A lower bound worked in full for MgBr₂ with Br1–Mg–Br2 at 105°, (4e, 4o)

The model geometry is linear, with these bond lengths in Å: each Mg–Br 2.34. From there the angle Br1–Mg–Br2 is set to 105°. H is the Coulomb Hamiltonian of 4 electrons in the 4 natural orbitals of a ¹A₁ CASSCF/cc-pVDZ solution, with 39 inner orbitals (15 a₁, 5 a₂, 5 b₁, 14 b₂) kept full.

Orbitals (C2v labels; main atomic weights; outer means beyond the valence shells):
1 (b₁): π(Mg–Br); Br 4p 97%
2 (a₁): σ(Mg–Br); Br 4p 85%, Mg 3s 11%
3 (a₁), 4 (b₁): partly outer

With E_pq = Σ_σ a†_pσ a_qσ, and leaving out the constant energy of the nuclei and inner orbitals, H = Σ h_pq E_pq + ½ Σ (pq|rs)(E_pq E_rs − δ_qr E_ps). The integrals below, rounded to whole millihartrees (mEh), define this finite model, whose lower bounds say nothing about the continuum. Those not related to them by permutation symmetry are zero.
h₁₁ = −1210, h₂₂ = −1279, h₃₃ = −666, h₄₄ = −612, h₁₄ = 15, h₂₃ = 4
(11|11) = 288, (22|22) = 296, (33|33) = 311, (44|44) = 284, (11|22) = 267, (11|33) = 269, (11|44) = 267, (22|33) = 295, (22|44) = 276, (33|44) = 281
(12|12) = 13, (13|13) = 16, (14|14) = 37, (23|23) = 54, (24|24) = 36, (34|34) = 16
(11|14) = −9, (11|23) = −1, (12|34) = 8, (13|24) = −5, (13|34) = 1, (14|22) = −3, (14|23) = 31, (14|33) = 8, (14|44) = 5, (22|23) = 1, (23|33) = 19, (23|44) = 15, (24|34) = 10

Enclose its lowest singlet energy E by a trial state and a certificate short enough to check.

Energy bounds are rounded outwards (lower ones down, upper ones up), and floors on eigenvalues and the certificate's constant are rounded down. Gaps come from the printed energies.

The determinant Φ with occupations |2200⟩ has E₀ = 2h₁₁ + 2h₂₂ + (11|11) + (22|22) + 4(11|22) − 2(12|12) = −3352. These orthogonal functions have its spin:
E₃₂E₄₁Φ, with squared norm 4 and coupling to Φ −2(13|24) + 4(14|23) = 134
E₃₂²Φ/2, with coupling to Φ (23|23) = 54, lies −2h₂₂ + 2h₃₃ − (22|22) + (33|33) − 4(11|22) + 4(11|33) + 2(12|12) − 2(13|13) = 1243 above it
E₄₁²Φ/2, with coupling to Φ (14|14) = 37
E₄₂²Φ/2, with coupling to Φ (24|24) = 36
E₃₁²Φ/2, with coupling to Φ (13|13) = 16
On Φ and these, H − E₀ has the lower triangle [0; 134, 5162; 54, 108, 1243; 37, 108, 0, 1182; 36, −6, 16, 13, 1274; 16, −6, 13, 16, 0, 1141]. The coefficients 1, −0.02, −0.04, −0.03, −0.03, −0.01 give E ≤ −3352 − 7.6273/1.0051 ≤ −3359.58. Full CI, which is numerically exact, gives E ≤ −3359.779, so the correlation energy E₀ − E is 7.779 mEh.

On 4 electrons, H is a sum over pairs of K = (h + h′)/3 + v, where h and h′ act on the pair's two electrons and v is their repulsion. A singlet has on average 3 singlet and 3 triplet pairs. Each costs at least K's lowest eigenvalue for its spin (the D condition). The normalized pair 11 has 2×(−1210)/3 + 288 = −518.7, and 12 has (−1210 − 1279)/3 + 267 ± 13. Here are K's blocks, as rounded lower triangles, each with a floor on its eigenvalues that was proved by exact elimination.
Singlet 11, 14, 22, 23, 33, 44: [−518.7; −5.7, −303.3; 13.0, 0, −556.7; 0, 3.0, 3.3, −299.3; 16.0, 1.4, 54.0, 28.8, −133.0; 37.0, 14.1, 36.0, 14.1, 16.0, −124.0] ≥ −567.6
Singlet 12, 13, 24, 34: [−549.7; 0.3, −340.3; 2.0, 39.0, −318.3; 26.0, 14.0, 26.3, −129.0] ≥ −551.4
Triplet 12, 13, 24, 34: [−575.7; 0.3, −372.3; −2.0, −23.0, −390.3; −36.0, −12.0, 6.3, −161.0] ≥ −578.9
Triplet 14, 23: [−377.3; 13.0, −407.3] ≥ −412.2
So E ≥ −3×567.6 − 3×578.9 = −3439.5, a gap of 1025% of the correlation energy.

Holes give the Q condition. The full shell has the Fock elements F₁₁ = −1210 + 288 + 2×267 − 13 + 2×269 − 16 + 2×267 − 37 = 618, F₂₂ = −1279 + 296 + 2×267 − 13 + 2×295 − 54 + 2×276 − 36 = 590, F₃₃ = −666 + 311 + 2×269 − 16 + 2×295 − 54 + 2×281 − 16 = 1249, F₄₄ = −612 + 284 + 2×267 − 37 + 2×276 − 36 + 2×281 − 16 = 1231, F₁₄ = 20 and F₂₃ = 42, and the energy tr(h + F) = −79. Its 4 holes have −F for h and the same repulsion, and form 3 singlet and 3 triplet pairs.
Singlet 11, 14, 22, 23, 33, 44: [−124.0; −22.2, −312.3; 13.0, 0, −97.3; 0, 3.0, −18.4, −264.0; 16.0, 1.4, 54.0, 7.1, −521.7; 37.0, −2.4, 36.0, 14.1, 16.0, −536.7] ≥ −548.6
Singlet 12, 13, 24, 34: [−122.7; −15.0, −337.3; −9.7, 39.0, −295.0; 26.0, 2.3, 11.0, −529.7] ≥ −532.0
Triplet 12, 13, 24, 34: [−148.7; −15.0, −369.3; 9.7, −23.0, −367.0; −36.0, −0.3, −9.0, −561.7] ≥ −565.2
Triplet 14, 23: [−386.3; 13.0, −372.0] ≥ −394.1
So E ≥ −79 − 3×548.6 − 3×565.2 = −3420.4, a gap of 779%.

Subtracting squares first does better. Let γ_pq = ⟨E_pq⟩ and Γ_pq,rs = Σ_στ ⟨a†_pσ a†_qτ a_sτ a_rσ⟩ = Γ_qp,sr = Γ_rs,pq in a real state, so that ⟨H⟩ = Σ h_pq γ_pq + ½ Σ (pr|qs) Γ_pq,rs. ‖B‖² is ⟨B†B⟩ summed over any spin components, P†_pq = a†_p↑a†_q↓ + a†_q↑a†_p↓ (one term if p = q), and σ_pq = a†_p σ a_q with Pauli's matrices.
s₁ = ‖E₂₃ + 0.84E₁₄ + 0.09E₃₂ + 0.08E₄₁‖² = 0.0064γ₁₁ + 0.0081γ₂₂ + γ₃₃ + 0.7056γ₄₄ + 0.712Γ₁₄,₄₁ + 1.0081Γ₂₃,₃₂ + 0.1344Γ₁₁,₄₄ + 0.3112Γ₁₂,₄₃ + 1.6944Γ₁₃,₄₂ + 0.18Γ₂₂,₃₃
s₂ = ‖E₁₂ + 0.78E₃₄ + 0.46E₄₃ + 0.36E₂₁‖² = 0.1296γ₁₁ + γ₂₂ + 0.2116γ₃₃ + 0.6084γ₄₄ + 1.1296Γ₁₂,₂₁ + 0.82Γ₃₄,₄₃ + 0.72Γ₁₁,₂₂ + 1.4816Γ₁₃,₂₄ + 1.8912Γ₁₄,₂₃ + 0.7176Γ₃₃,₄₄
s₃ = ‖σ₂₄ − 0.03σ₄₂ − 0.02σ₃₁‖² = 0.0012γ₁₁ + 0.0027γ₂₂ + 3γ₄₄ − 0.0008Γ₁₃,₁₃ − 0.0004Γ₁₃,₃₁ − 2.0018Γ₂₄,₂₄ − 1.0009Γ₂₄,₄₂ + 0.04Γ₁₂,₃₄ + 0.08Γ₁₂,₄₃ − 0.0024Γ₁₄,₂₃ − 0.0012Γ₁₄,₃₂ + 0.18Γ₂₂,₄₄
s₄ = ‖E₂₁ + 0.71E₃₄ − 0.71E₁₂ − 0.43E₄₃‖² = γ₁₁ + 0.5041γ₂₂ + 0.1849γ₃₃ + 0.5041γ₄₄ + 1.5041Γ₁₂,₂₁ + 0.689Γ₃₄,₄₃ − 1.42Γ₁₁,₂₂ + 2.0306Γ₁₃,₂₄ − 1.8682Γ₁₄,₂₃ − 0.6106Γ₃₃,₄₄
s₅ = ‖P†₁₁ + 0.63P†₂₂ + 0.05P†₄₄ + 0.04P†₃₃‖² = 1.401 − γ₁₁ − 0.3969γ₂₂ − 0.0016γ₃₃ − 0.0025γ₄₄ + 0.5Γ₁₁,₁₁ + 0.19845Γ₂₂,₂₂ + 0.0008Γ₃₃,₃₃ + 0.00125Γ₄₄,₄₄ + 0.63Γ₁₁,₂₂ + 0.04Γ₁₁,₃₃ + 0.05Γ₁₁,₄₄ + 0.0252Γ₂₂,₃₃ + 0.0315Γ₂₂,₄₄ + 0.002Γ₃₃,₄₄
s₆ = ‖E₂₄ − 0.37E₁₃ + 0.04E₄₂ − 0.03E₃₁‖² = 0.0009γ₁₁ + 0.0016γ₂₂ + 0.1369γ₃₃ + γ₄₄ + 0.1378Γ₁₃,₃₁ + 1.0016Γ₂₄,₄₂ + 0.0222Γ₁₁,₃₃ − 0.0896Γ₁₂,₃₄ − 0.7424Γ₁₄,₃₂ + 0.08Γ₂₂,₄₄
s₇ = ‖P†₁₁ − 0.43P†₁₄‖² = 1.3698 − 1.1849γ₁₁ − 0.1849γ₄₄ + 0.86γ₁₄ + 0.5Γ₁₁,₁₁ + 0.1849Γ₁₄,₁₄ + 0.1849Γ₁₄,₄₁ − 0.86Γ₁₁,₁₄
s₈ = ‖P†₂₂ − 0.63P†₁₁ + 0.04P†₃₃ + 0.01P†₄₄‖² = 1.3986 − 0.3969γ₁₁ − γ₂₂ − 0.0016γ₃₃ − 0.0001γ₄₄ + 0.19845Γ₁₁,₁₁ + 0.5Γ₂₂,₂₂ + 0.0008Γ₃₃,₃₃ + 0.00005Γ₄₄,₄₄ − 0.63Γ₁₁,₂₂ − 0.0252Γ₁₁,₃₃ − 0.0063Γ₁₁,₄₄ + 0.04Γ₂₂,₃₃ + 0.01Γ₂₂,₄₄ + 0.0004Γ₃₃,₄₄
s₉ = ‖P†₂₂ − 0.69P†₁₄‖² = 1.9522 − 0.4761γ₁₁ − γ₂₂ − 0.4761γ₄₄ + 0.4761Γ₁₄,₁₄ + 0.4761Γ₁₄,₄₁ + 0.5Γ₂₂,₂₂ − 1.38Γ₁₄,₂₂
s₁₀ = ‖E₁₃ + 0.37E₂₄ − 0.02E₄₂‖² = 0.0004γ₂₂ + γ₃₃ + 0.1369γ₄₄ + Γ₁₃,₃₁ + 0.1373Γ₂₄,₄₂ − 0.04Γ₁₂,₃₄ + 0.74Γ₁₄,₃₂ − 0.0148Γ₂₂,₄₄

In ⟨H⟩ − 169s₁ − 28s₂ − 58.3s₃ − 72s₄ − 178s₅ − 143s₆ − 12.8s₇ − 28s₈ − 1.8s₉ − 25.5s₁₀, these coefficients change:
constant: −1.401×178 − 1.3698×12.8 − 1.3986×28 − 1.9522×1.8 ≥ −309.59
γ₁₁: −1210 − 0.0064×169 − 0.1296×28 − 0.0012×58.3 − 72 + 178 − 0.0009×143 + 1.1849×12.8 + 0.3969×28 + 0.4761×1.8 ≈ −1081.77
γ₂₂: −1279 − 0.0081×169 − 28 − 0.0027×58.3 − 0.5041×72 + 0.3969×178 − 0.0016×143 + 28 + 1.8 − 0.0004×25.5 ≈ −1244.61
γ₃₃: −666 − 169 − 0.2116×28 − 0.1849×72 + 0.0016×178 − 0.1369×143 + 0.0016×28 − 25.5 ≈ −898.98
γ₄₄: −612 − 0.7056×169 − 0.6084×28 − 3×58.3 − 0.5041×72 + 0.0025×178 − 143 + 0.1849×12.8 + 0.0001×28 + 0.4761×1.8 − 0.1369×25.5 ≈ −1102.3
γ₁₄: 30 − 0.86×12.8 ≈ 18.99
Γ₁₁,₁₁: 144 − 0.5×178 − 0.5×12.8 − 0.19845×28 ≈ 43.04
Γ₁₂,₂₁: 13 − 1.1296×28 − 1.5041×72 ≈ −126.92
Γ₁₃,₁₃: 269 + 0.0008×58.3 ≈ 269.05
Γ₁₃,₃₁: 16 + 0.0004×58.3 − 0.1378×143 − 25.5 ≈ −29.18
Γ₁₄,₁₄: 267 − 0.1849×12.8 − 0.4761×1.8 ≈ 263.78
Γ₁₄,₄₁: 37 − 0.712×169 − 0.1849×12.8 − 0.4761×1.8 ≈ −86.55
Γ₂₂,₂₂: 148 − 0.19845×178 − 0.5×28 − 0.5×1.8 ≈ 97.78
Γ₂₃,₃₂: 54 − 1.0081×169 ≈ −116.37
Γ₂₄,₂₄: 276 + 2.0018×58.3 ≈ 392.7
Γ₂₄,₄₂: 36 + 1.0009×58.3 − 1.0016×143 − 0.1373×25.5 ≈ −52.38
Γ₃₃,₃₃: 155.5 − 0.0008×178 − 0.0008×28 ≈ 155.34
Γ₃₄,₄₃: 16 − 0.82×28 − 0.689×72 ≈ −56.57
Γ₄₄,₄₄: 142 − 0.00125×178 − 0.00005×28 ≈ 141.78
Γ₁₁,₁₄: −18 + 0.86×12.8 ≈ −6.99
Γ₁₁,₂₂: 13 − 0.72×28 + 1.42×72 − 0.63×178 + 0.63×28 = 0.58
Γ₁₁,₃₃: 16 − 0.04×178 − 0.0222×143 + 0.0252×28 ≈ 6.41
Γ₁₁,₄₄: 37 − 0.1344×169 − 0.05×178 + 0.0063×28 ≈ 5.56
Γ₁₂,₃₄: −10 − 0.04×58.3 + 0.0896×143 + 0.04×25.5 ≈ 1.5
Γ₁₂,₄₃: 62 − 0.3112×169 − 0.08×58.3 ≈ 4.74
Γ₁₃,₂₄: 16 − 1.4816×28 − 2.0306×72 ≈ −171.69
Γ₁₃,₄₂: 62 − 1.6944×169 ≈ −224.35
Γ₁₄,₂₂: 1.38×1.8 ≈ 2.48
Γ₁₄,₂₃: 16 − 1.8912×28 + 0.0024×58.3 + 1.8682×72 ≈ 97.7
Γ₁₄,₃₂: −10 + 0.0012×58.3 + 0.7424×143 − 0.74×25.5 ≈ 77.36
Γ₂₂,₃₃: 54 − 0.18×169 − 0.0252×178 − 0.04×28 ≈ 17.97
Γ₂₂,₄₄: 36 − 0.18×58.3 − 0.0315×178 − 0.08×143 − 0.01×28 + 0.0148×25.5 ≈ 8.56
Γ₃₃,₄₄: 16 − 0.7176×28 + 0.6106×72 − 0.002×178 − 0.0004×28 ≈ 39.5
Sharing each, unrounded, among its equal moments gives new integrals, and a new K.
Singlet 11, 14, 22, 23, 33, 44: [−635.09; −0.47, −550.80; 0.58, 1.76, −634.19; 0, 87.53, 3.30, −535.90; 6.41, 1.41, 17.97, 28.76, −288.65; 5.56, 11.55, 8.56, 14.14, 39.50, −451.31] ≥ −635.46
Singlet 12, 13, 24, 34: [−635.39; 0.33, −420.39; 0.17, −198.02, −441.98; 3.12, 12.17, 26.33, −442.66] ≥ −635.45
Triplet 12, 13, 24, 34: [−381.54; 0.33, −362.02; −0.17, 26.33, −337.22; −1.62, −10.17, 6.33, −329.53] ≥ −381.60
Triplet 14, 23: [−377.69; 10.17, −303.16] ≥ −379.06
So E ≥ −309.59 − 3×635.46 − 3×381.60 = −3360.77, a gap of 13%, and with the short trial state −3360.77 ≤ E ≤ −3359.58.

What each square buys, with the weights optimized afresh each time:
square | E ≥ with those up to it | E ≥ with all but it
s₁ | −3426.1 | −3375.0
s₂ | −3415.1 | −3368.8
s₃ | −3412.8 | −3361.6
s₄ | −3411.3 | −3411.7
s₅ | −3364.3 | −3405.1
s₆ | −3362.8 | −3362.8
s₇ | −3361.8 | −3362.0
s₈ | −3361.0 | −3361.4
s₉ | −3360.7 | −3360.7
s₁₀ | −3360.5 | −3360.7

A semidefinite program over all squares of aa, a†a† and a†a (DQG) certifies −3359.895 (a gap of 1.5%, in 0.04 s). Adding T1 and T2′, the sums of two squares of cubic operators whose three-electron terms cancel, gives −3359.780 (exact but for rounding).